How low can the lattice energy of rigid-ion RbScO₂ be, over all crystal structures?

Ions are modelled as classical hard spheres with central point charges: Rb⁺ of radius 1.5 Å, Sc³⁺ of radius 0.75 Å and O²⁻ of radius 1.4 Å. Two ions that don't overlap have the energy Z_i Z_j/r, with r in Å, so the unit is e²/(4πε₀ Å), about 14.4 eV. The radii only define a model, which needn't reproduce a real compound. Bound E₀, the infimum of the Ewald energy per formula unit over all periodic arrangements with the composition RbScO₂, at any density and with any cell.

Bounds are rounded outwards (lower ones down, upper ones up), and the separate crystals' energies up. Gaps come from the printed bounds, as does the final percentage saved, which is rounded up.

Onsager spreads each charge over its ion's surface. By Newton's theorem no pair energy changes, and the total with the self-energies Z²/(2R) is a nonnegative field energy. So E₀ ≥ −(1/1.5 + 9/0.75 + 8/1.4)/2 ≈ −(0.6667 + 12 + 5.7143)/2 ≥ −9.20. Shells of like sign may overlap, since that only lowers their repulsion. So the cations' shells can grow by δ if the anions' shrink by δ. The best δ solves 1/(1.5 + δ)² + 9/(0.75 + δ)² = 8/(1.4 − δ)², and δ = 0.37 gives E₀ ≥ −(1/1.87 + 9/1.12 + 8/1.03)/2 ≈ −(0.5348 + 8.0357 + 7.767)/2 ≥ −8.17.

The contact distances are Rb–Rb 3, Rb–Sc 2.25, Rb–O 2.9, Sc–Sc 1.5, Sc–O 2.15, O–O 2.8, and the radius ratios are 1.07 and 0.54. Each structure type (or its antitype) below has its free parameters tuned within a range and is shrunk until ions touch. Only the nearest shells are listed.
type | O around Rb | O around Sc | touching, to 0.5% | volume (Å³) | E, at most
α-NaFeO₂ (c/a = 5.96) | 6 at 2.90, 2 at 4.28 | 6 at 2.15, 6 at 3.91 | Rb–O, Sc–O, O–O | 59.8 | −6.771
chalcopyrite (c/a = 1.5) | 4 at 2.90, 4 at 4.07 | 4 at 2.27, 4 at 4.46 | Rb–O | 97.4 | −6.042
γ-LiFeO₂ (c/a = 1.8) | 4 at 2.90, 2 at 3.02 | 2 at 2.15, 4 at 2.90 | Rb–O, Sc–O | 85.1 | −5.907
The first is R-3m (hexagonal axes) with a = 3.264 and c/a = 5.958, Rb at (0, 0, 0), Sc at (0, 0, 1/2), O at (0, 0, 0.22). Separate crystals, (1/2) Rb₂O (fluorite type, −1.737 each) + (1/2) Sc₂O₃ (corundum type, −11.621 each), give −6.679.
The α-NaFeO₂ type lies 1.399 above the better smearing bound. Overlapping shells account (from unrounded values) for 1.1% (Rb–Rb), and field energy for the rest.

More generally, replace each pair energy by a smooth h_ij(r) that is no larger beyond contact. If the matrix of Fourier transforms ĥ_ij(k) is positive semidefinite, the sum of h over all pairs and self-pairs is a sum of squares over k, so E₀ ≥ −[h_RbRb(0) + h_ScSc(0) + 2h_OO(0)]/2. A semidefinite program takes h_ij as a Gaussian-smoothed pair energy plus a polynomial in r² times a Gaussian, and interval arithmetic verifies it. Its dual is the relaxed optimum, a set of neighbour shells (uncertified, and counted only above 0.02 neighbours) that no crystal need have. Gaps are relative to the best lattice energy found.
method | O touching Rb | O touching Sc | h_RbRb(0), h_ScSc(0), h_OO(0) | lower bound | gap | seconds (per Gaussian width)
ionic radii | – | – | 0.667, 12.000, 2.857 | −9.20 | 36% | –
shifted radii | – | – | 0.535, 8.036, 3.883 | −8.17 | 21% | –
degree 3 | 3.15 | 11.1 | 0.497, 6.979, 3.765 | −7.503 | 11% | 0.8
degree 7 | 2.28 | 9.61 | 0.4689, 6.5674, 3.7525 | −7.271 | 7.4% | 1.4
degree 15 | 2.43 | 9.44 | 0.4600, 6.4303, 3.8042 | −7.250 | 7.1% | 2.7
degree 23 | 2.42 | 9.44 | 0.460, 6.436, 3.801 | −7.249 | 7.1% | 4.9
So −7.249 ≤ E₀ ≤ −6.771.

nearest shells | relaxed optimum | α-NaFeO₂ type
Rb around Rb | 66.7 at 8.71 | 6 at 3.26, 6 at 5.65
Sc around Rb | 2.68 at 3.79, 1.98 at 5.26 | 6 at 3.75, 6 at 4.97
O around Rb | 2.42 at 2.90, 1.7 at 4.63 | 6 at 2.90, 2 at 4.28
Sc around Sc | 11.1 at 2.99, 10.3 at 4.39 | 6 at 3.26, 6 at 5.65
O around Sc | 9.44 at 2.15, 8.39 at 3.73 | 6 at 2.15, 6 at 3.91
O around O | 10.8 at 2.80, 15.5 at 4.24 | 3 at 2.80, 6 at 3.26
Without the hard cores between like charges, the bound falls to −7.292, and the optimum has O–O pairs at 2.70.

So forming RbScO₂ from the separate crystals above can save at most 8.6% of their lattice energy.